Building Bazley's bound for ¹Σ⁺, ³Σ⁺ and ³Π in CHeH⁷⁺ (line, R = 0.5 bohr)

Two electrons move in the continuum around fixed nuclei: C, H and He lie on a line in that order, with spacing R, where R = 0.5. In atomic units Ĥ = h₁ + h₂ + 1/r₁₂, with h = −∇²/2 − 6/r_C − 1/r_H − 2/r_He. Energies omit the nuclear repulsion, 2/0.5 + 6/0.5 + 12/1 = 28. The point group is C∞v, of whose rotations about the z axis only multiples of 45° are used to sort the states. In each of the sectors ¹Σ⁺ (totally symmetric), ³Σ⁺ and ³Π (transforming like x), the levels are E₀ ≤ E₁ ≤ …, with each multiplet counted once. Which configurations carry the lower bound on E₀?

Bounds are rounded outwards (lower ones down, upper ones up). Gaps and percentages come from the printed numbers.

The states of h below −1.96 are counted by the eigenvalues above 1 of its Birman–Schwinger kernel. Expanding that in 1950 Sturmians, with a bound on the rest, shows that eigenvalue number 31 is at most 0.965, so there are only 30: 10×σ + 6×π + 3×δ + φ. Gaussian orbitals |i⟩ approximate those, and 4×σ + 2×π more, marked °, allow for correlation. Bounds on their residuals prove h ≥ Σ eᵢ|i⟩⟨i| − 1.96(1 − P), where P projects on all 38. These are the main ones used below, with their radius about the centre of charge, their mean inverse distance from each kind of centre (which shows where they sit) and their e:

orbital | √⟨r²⟩ | ⟨1/r_C⟩ | ⟨1/r_H⟩ | ⟨1/r_He⟩ | e
1σ | 0.387 | 5.98 | 2.07 | 1.02 | −22.050
2σ | 0.682 | 1.64 | 2.52 | 2.27 | −10.317
1π | 0.805 | 1.65 | 1.44 | 0.99 | −7.657
3σ | 1.05 | 1.62 | 1.09 | 0.73 | −6.854
4σ | 1.0 | 1.33 | 1.41 | 1.78 | −5.655
2π | 1.3 | 0.96 | 1.00 | 1.02 | −4.537
5σ | 1.5 | 0.85 | 1.02 | 0.92 | −4.432
3π | 1.8 | 0.81 | 0.75 | 0.60 | −3.732
6σ | 2.1 | 0.78 | 0.61 | 0.47 | −3.402
7σ | 2.2 | 0.64 | 0.68 | 0.80 | −2.924
5π | 2.5 | 0.54 | 0.55 | 0.56 | −2.531
6π | 3.1 | 0.48 | 0.45 | 0.38 | −2.200
10σ | 3.5 | 0.46 | 0.39 | 0.32 | −2.039
11σ° | 1.3 | 2.20 | 1.91 | 2.89 | −1.122
12σ° | 1.3 | 1.58 | 2.85 | 1.68 | −0.391
8π° | 1.3 | 2.68 | 1.53 | 0.88 | 0.094
14σ° | 1.2 | 5.31 | 1.50 | 0.96 | 1.038

Without repulsion a configuration has its bare energy, the sum of its e. A state with an electron outside P is only known to lie above −22.050 − 1.96 = −24.010, a ceiling on every bound from these orbitals. Bazley's projection restores part of the repulsion: by Cauchy–Schwarz, 1/r₁₂ is at least the operator that is (Q r₁₂ Q)⁻¹ on a set Q of configurations and 0 elsewhere, so that replacement lowers every level. A bound is set either by an eigenvalue of the matrix inside Q or by something left outside. Q starts from the lowest configuration. Each later step adds the lowest one outside if that holds the bound down, and otherwise the one that gains most at that step. The first few give a certificate: with their bare energies D on a diagonal and a rounded matrix M ≥ Q r₁₂ Q, completing squares in D + M⁻¹ − x leaves as many negative ones as there are eigenvalues below x. That is done with the exact M⁻¹ and shown rounded, without terms under 0.0005, and rounding M and x can leave it a little below the table's row for the same configurations. The conclusions use each table's last row, and not these short certificates.

¹Σ⁺ has 14·15/2 (σ⊗σ) + 8·9/2 (π⊗π) + 3·4/2 (δ⊗δ) + 1·2/2 (φ⊗φ) = 148 configurations. From above, 128 correlated Gaussians give −40.5124, which leaves 3.5876 to recover from bare (1σ)².

added to Q | its bare energy | bound set by | E₀ ≥ | recovered
(1σ)² | −22.050 − 22.050 = −44.100 | Q's matrix | −41.364 | 76.3%
1σ 3σ | −22.050 − 6.854 = −28.904 | Q's matrix | −41.308 | 77.8%
1σ 14σ° | −22.050 + 1.038 = −21.012 | Q's matrix | −41.243 | 79.6%
1σ 2σ | −22.050 − 10.317 = −32.367 | Q's matrix | −41.206 | 80.7%
1σ 6σ | −22.050 − 3.402 = −25.452 | Q's matrix | −41.175 | 81.5%
1σ 10σ | −22.050 − 2.039 = −24.089 | Q's matrix | −41.135 | 82.6%
1σ 4σ | −22.050 − 5.655 = −27.705 | Q's matrix | −41.108 | 83.4%
all 148 |  | Q's matrix | −40.851 | 90.6%

For the first three, with x = −41.249:

rows of M | rows of M⁻¹, to four decimals | diagonal of D + M⁻¹ − x
0.366  −0.085  −0.069 | 2.8637  0.3187  0.3050 | 0.0127
−0.085  0.892  −0.134 | 0.3187  1.1859  0.2296 | 13.5309
−0.069  −0.134  0.788 | 0.3050  0.2296  1.3348 | 21.5718

The quadratic form is about 21.572(v₃ + 0.014v₁ + 0.011v₂)² + 13.528(v₂ + 0.023v₁)² + 0.0011v₁². Outside Q nothing is below 1σ 2σ at −32.367, so E₀ ≥ −41.249, against the table's −41.243.

³Σ⁺ has 14·13/2 (σ⊗σ) + 8·7/2 (π⊗π) + 3·2/2 (δ⊗δ) = 122 configurations. From above, 256 correlated Gaussians give −31.0366, which leaves 1.3304 to recover from bare 1σ 2σ.

added to Q | its bare energy | bound set by | E₀ ≥ | recovered
1σ 2σ | −22.050 − 10.317 = −32.367 | Q's matrix | −31.198 | 87.9%
1σ 4σ | −22.050 − 5.655 = −27.705 | Q's matrix | −31.161 | 90.6%
1σ 5σ | −22.050 − 4.432 = −26.482 | Q's matrix | −31.151 | 91.4%
2σ 3σ | −10.317 − 6.854 = −17.171 | Q's matrix | −31.142 | 92.1%
1σ 7σ | −22.050 − 2.924 = −24.974 | Q's matrix | −31.136 | 92.5%
1σ 11σ° | −22.050 − 1.122 = −23.172 | Q's matrix | −31.126 | 93.3%
1σ 12σ° | −22.050 − 0.391 = −22.441 | Q's matrix | −31.120 | 93.7%
all 122 |  | Q's matrix | −31.057 | 98.5%

For the first three, with x = −31.153:

rows of M | rows of M⁻¹, to four decimals | diagonal of D + M⁻¹ − x
0.856  −0.191  −0.127 | 1.2257  0.1987  0.0885 | 0.0117
−0.191  1.128  0.113 | 0.1987  0.9254  −0.0527 | 4.3734
−0.127  0.113  1.506 | 0.0885  −0.0527  0.6754 | 5.3464

The quadratic form is about 5.346(v₃ + 0.017v₁ − 0.010v₂)² + 4.373(v₂ + 0.046v₁)² + 0.0011v₁². Outside Q nothing is below 1σ 3σ at −28.904, so E₀ ≥ −31.153, against the table's −31.151.

³Π has 14·8 (σ⊗π) + 8·3 (π⊗δ) + 3·1 (δ⊗φ) = 139 configurations. From above, 256 correlated Gaussians give −28.2889, which leaves 1.4181 to recover from bare 1σ 1π.

added to Q | its bare energy | bound set by | E₀ ≥ | recovered
1σ 1π | −22.050 − 7.657 = −29.707 | Q's matrix | −28.476 | 86.8%
1σ 3π | −22.050 − 3.732 = −25.782 | Q's matrix | −28.444 | 89.1%
1σ 8π° | −22.050 + 0.094 = −21.956 | Q's matrix | −28.423 | 90.5%
1σ 6π | −22.050 − 2.200 = −24.250 | Q's matrix | −28.401 | 92.1%
1σ 2π | −22.050 − 4.537 = −26.587 | Q's matrix | −28.388 | 93.0%
1π 3σ | −7.657 − 6.854 = −14.511 | Q's matrix | −28.379 | 93.6%
1σ 5π | −22.050 − 2.531 = −24.581 | Q's matrix | −28.372 | 94.1%
all 139 |  | Q's matrix | −28.323 | 97.6%

For the first three, with x = −28.425:

rows of M | rows of M⁻¹, to four decimals | diagonal of D + M⁻¹ − x
0.813  −0.205  −0.095 | 1.2971  0.1844  0.1760 | 0.0151
−0.205  1.659  −0.227 | 0.1844  0.6496  0.1759 | 3.2926
−0.095  −0.227  0.938 | 0.1760  0.1759  1.1265 | 7.5955

The quadratic form is about 7.595(v₃ + 0.023v₁ + 0.023v₂)² + 3.289(v₂ + 0.055v₁)² + 0.0011v₁². Outside Q nothing is below 1σ 2π at −26.587, so E₀ ≥ −28.425, against the table's −28.423.

Taking out of the full Q every configuration with an orbital of one symmetry lowers the bounds by:

orbitals | ¹Σ⁺ | ³Σ⁺ | ³Π
σ | 3.249 (to bare (1σ)²) | 1.310 (to bare 1σ 2σ) | 1.384 (to bare 1σ 1π)
π | 0.077 | 0.011 | 1.384 (to bare 1σ 1π)
δ | under 0.001 | under 0.001 | 0.005
φ | under 0.001 | unused | under 0.001

The full bounds took 19 s. In the vector that attains each (uncertified), the slack comes from the projected repulsion and from replacing h by e. Those two parts reach from the unrounded bound up to that vector's own true energy, and so need not add up to the gap to the Gaussians' upper bound. That gap is also given relative to the ionization energy (the ion's ground energy, from a separate trial function, less this level's upper bound: −22.047 + 40.512 = 18.465 for ¹Σ⁺, −22.047 + 31.036 = 8.989 for ³Σ⁺, −22.047 + 28.288 = 6.241 for ³Π).

sector | leading weights | true − projected repulsion | ⟨h₁ + h₂⟩ − bare | gap
¹Σ⁺ | (1σ)² 0.995, 1σ 2σ 0.0015, 1σ 3σ 0.0011 | 3.5065 − 3.1668 = 0.3397 | 0.0201 | 0.3386 (1.8%)
³Σ⁺ | 1σ 2σ 0.993, 1σ 4σ 0.0037, 1σ 3σ 0.0011 | 1.2866 − 1.2740 = 0.0126 | 0.0108 | 0.0204 (0.23%)
³Π | 1σ 1π 0.988, 1σ 3π 0.0053, 1σ 2π 0.0037 | 1.3618 − 1.3328 = 0.0290 | 0.0127 | 0.0341 (0.55%)